Diamagnetism and the Landau bound combined

(a) A particle in the plane has H = Π² + V, where Π = p − A and ħ = 2m = 1. The field curl A is B = r²/2 + 2, and V = 2r⁶. Enclose its lowest energy E₀ over all angular momenta.
(b) As in (a), with B = 3r² + 2.
(c) As in (a), with B = 4r² + 2.

Bounds are rounded outwards (lower ones down, upper ones up). Gaps and percentages come from the rounded numbers as printed.

(a) As [Π₁, Π₂] = iB, Π² − B is a square. By the diamagnetic inequality also Π² ≥ div W − W² for any radial field W, with div W = W′ + W/r. Mixing them in shares θ and 1 − θ gives H ≥ U = V + θB + (1 − θ)(div W − W²).

θ = 1 has U = 2r⁶ + r²/2 + 2, and so E₀ ≥ 2.

θ = 0 with W = 3r³/4 + 3r/2 has
  U = 2r⁶ + (−9r⁶/16 − 9r⁴/4 + 3r²/4 + 3) = 23r⁶/16 − 9r⁴/4 + 3r²/4 + 3
  U − 17/6 = 23r⁶/16 − 9r⁴/4 + 3r²/4 + 1/6 = (23/16)r²(r² − 4/5)² + (1/20)(r² − 17/10)² + 133/6000 ≥ 0
so E₀ ≥ 17/6 > 2.833.

θ = 1/4 with W = r³ + 8r/5 has
  U = 2r⁶ + (1/4)(r²/2 + 2) + (3/4)(−r⁶ − 16r⁴/5 + 36r²/25 + 16/5) = 5r⁶/4 − 12r⁴/5 + 241r²/200 + 29/10
  U − 29/10 = 5r⁶/4 − 12r⁴/5 + 241r²/200 = (5/4)r²(r² − 24/25)² + 53r²/1000 ≥ 0
so E₀ ≥ 29/10 = 2.9.

Upper bound. Take A azimuthal, of size r³/8 + r. Radial states see the potential 129r⁶/64 + r⁴/4 + r². Take ψ = (1 + 4r²/3)φ with φ = e^(−2r²), so that ψ′/φ = −16r³/3 − 4r/3. Averaging over the normalized φ², ⟨rⁿ⁺²⟩/⟨rⁿ⟩ = (n + 2)/8, so ⟨r²⟩ = 1/4, ⟨r⁴⟩ = 1/8, ⟨r⁶⟩ = 3/32, ⟨r⁸⟩ = 3/32 and ⟨r¹⁰⟩ = 15/128. Then
  norm = ⟨16r⁴/9 + 8r²/3 + 1⟩ = 2/9 + 2/3 + 1 = 17/9
  kinetic = ⟨256r⁶/9 + 128r⁴/9 + 16r²/9⟩ = 8/3 + 16/9 + 4/9 = 44/9
  potential = ⟨43r¹⁰/12 + 419r⁸/72 + 2569r⁶/576 + 35r⁴/12 + r²⟩ = 215/512 + 419/768 + 2569/6144 + 35/96 + 1/4 = 12277/6144
and E₀ ≤ (44/9 + 12277/6144)/(17/9) < 3.647.

So 2.900 ≤ E₀ ≤ 3.647, a gap of 25% of ⟨Π²⟩ (2.99). Numerically (uncertified) E₀ ≈ 3.6234. On the same scale the lower bounds 2.000, 2.833 and 2.900 miss it by 54%, 26% and 24%, and the upper by 0.79%.

(b) θ = 1 has U = 2r⁶ + 3r² + 2, and so E₀ ≥ 2.

θ = 0 with W = 3r³/4 + 3r/2 has
  U = 2r⁶ + (−9r⁶/16 − 9r⁴/4 + 3r²/4 + 3) = 23r⁶/16 − 9r⁴/4 + 3r²/4 + 3
  U − 14/5 = 23r⁶/16 − 9r⁴/4 + 3r²/4 + 1/5 = (23/16)r²(r² − 1)² + (5/8)(r² − 11/20)² + 7/640 ≥ 0
so E₀ ≥ 14/5 = 2.8.

θ = 1/2 with W = r³ + 7r/3 has
  U = 2r⁶ + (1/2)(3r² + 2) + (1/2)(−r⁶ − 14r⁴/3 − 13r²/9 + 14/3) = 3r⁶/2 − 7r⁴/3 + 7r²/9 + 10/3
  U − 16/5 = 3r⁶/2 − 7r⁴/3 + 7r²/9 + 2/15 = (r² − 5/6)²(3r²/2 + 1/6) + r²/72 + 19/1080 ≥ 0
so E₀ ≥ 16/5 = 3.2.

Upper bound. Take A azimuthal, of size 3r³/4 + r. Radial states see the potential 41r⁶/16 + 3r⁴/2 + r². Take ψ = (1 + r²)φ with φ = e^(−2r²), so that ψ′/φ = −4r³ − 2r. Averaging over the normalized φ², ⟨rⁿ⁺²⟩/⟨rⁿ⟩ = (n + 2)/8, so ⟨r²⟩ = 1/4, ⟨r⁴⟩ = 1/8, ⟨r⁶⟩ = 3/32, ⟨r⁸⟩ = 3/32 and ⟨r¹⁰⟩ = 15/128. Then
  norm = ⟨r⁴ + 2r² + 1⟩ = 1/8 + 1/2 + 1 = 13/8
  kinetic = ⟨16r⁶ + 16r⁴ + 4r²⟩ = 3/2 + 2 + 1 = 9/2
  potential = ⟨41r¹⁰/16 + 53r⁸/8 + 105r⁶/16 + 7r⁴/2 + r²⟩ = 615/2048 + 159/256 + 315/512 + 7/16 + 1/4 = 4555/2048
and E₀ ≤ (9/2 + 4555/2048)/(13/8) = 13771/3328 < 4.14.

So 3.20 ≤ E₀ ≤ 4.14, a gap of 26% of ⟨Π²⟩ (3.66). Numerically (uncertified) E₀ ≈ 4.109. On the same scale the lower bounds 2.00, 2.80 and 3.20 miss it by 58%, 36% and 25%, and the upper by 0.85%.

(c) θ = 1 has U = 2r⁶ + 4r² + 2, and so E₀ ≥ 2.

θ = 0 with W = 3r³/4 + 3r/2 has
  U = 2r⁶ + (−9r⁶/16 − 9r⁴/4 + 3r²/4 + 3) = 23r⁶/16 − 9r⁴/4 + 3r²/4 + 3
  U − 14/5 = 23r⁶/16 − 9r⁴/4 + 3r²/4 + 1/5 = (23/16)r²(r² − 1)² + (5/8)(r² − 11/20)² + 7/640 ≥ 0
so E₀ ≥ 14/5 = 2.8.

θ = 1/2 with W = 3r³/4 + 5r/2 has
  U = 2r⁶ + (1/2)(4r² + 2) + (1/2)(−9r⁶/16 − 15r⁴/4 − 13r²/4 + 5) = 55r⁶/32 − 15r⁴/8 + 3r²/8 + 7/2
  U − 17/5 = 55r⁶/32 − 15r⁴/8 + 3r²/8 + 1/10 = (55/32)r²(r² − 2/3)² + (5/12)(r² − 7/15)² + 1/108 ≥ 0
so E₀ ≥ 17/5 = 3.4.

Upper bound. Take A azimuthal, of size r³ + r. Radial states see the potential 3r⁶ + 2r⁴ + r². Take ψ = (1 + 2r²)φ with φ = e^(−5r²/2), so that ψ′/φ = −10r³ − r. Averaging over the normalized φ², ⟨rⁿ⁺²⟩/⟨rⁿ⟩ = (n + 2)/10, so ⟨r²⟩ = 1/5, ⟨r⁴⟩ = 2/25, ⟨r⁶⟩ = 6/125, ⟨r⁸⟩ = 24/625 and ⟨r¹⁰⟩ = 24/625. Then
  norm = ⟨4r⁴ + 4r² + 1⟩ = 8/25 + 4/5 + 1 = 53/25
  kinetic = ⟨100r⁶ + 20r⁴ + r²⟩ = 24/5 + 8/5 + 1/5 = 33/5
  potential = ⟨12r¹⁰ + 20r⁸ + 15r⁶ + 6r⁴ + r²⟩ = 288/625 + 96/125 + 18/25 + 12/25 + 1/5 = 1643/625
and E₀ ≤ (33/5 + 1643/625)/(53/25) = 5768/1325 < 4.354.

So 3.400 ≤ E₀ ≤ 4.354, a gap of 24% of ⟨Π²⟩ (3.93). Numerically (uncertified) E₀ ≈ 4.3152. On the same scale the lower bounds 2.000, 2.800 and 3.400 miss it by 59%, 39% and 23%, and the upper by 0.99%.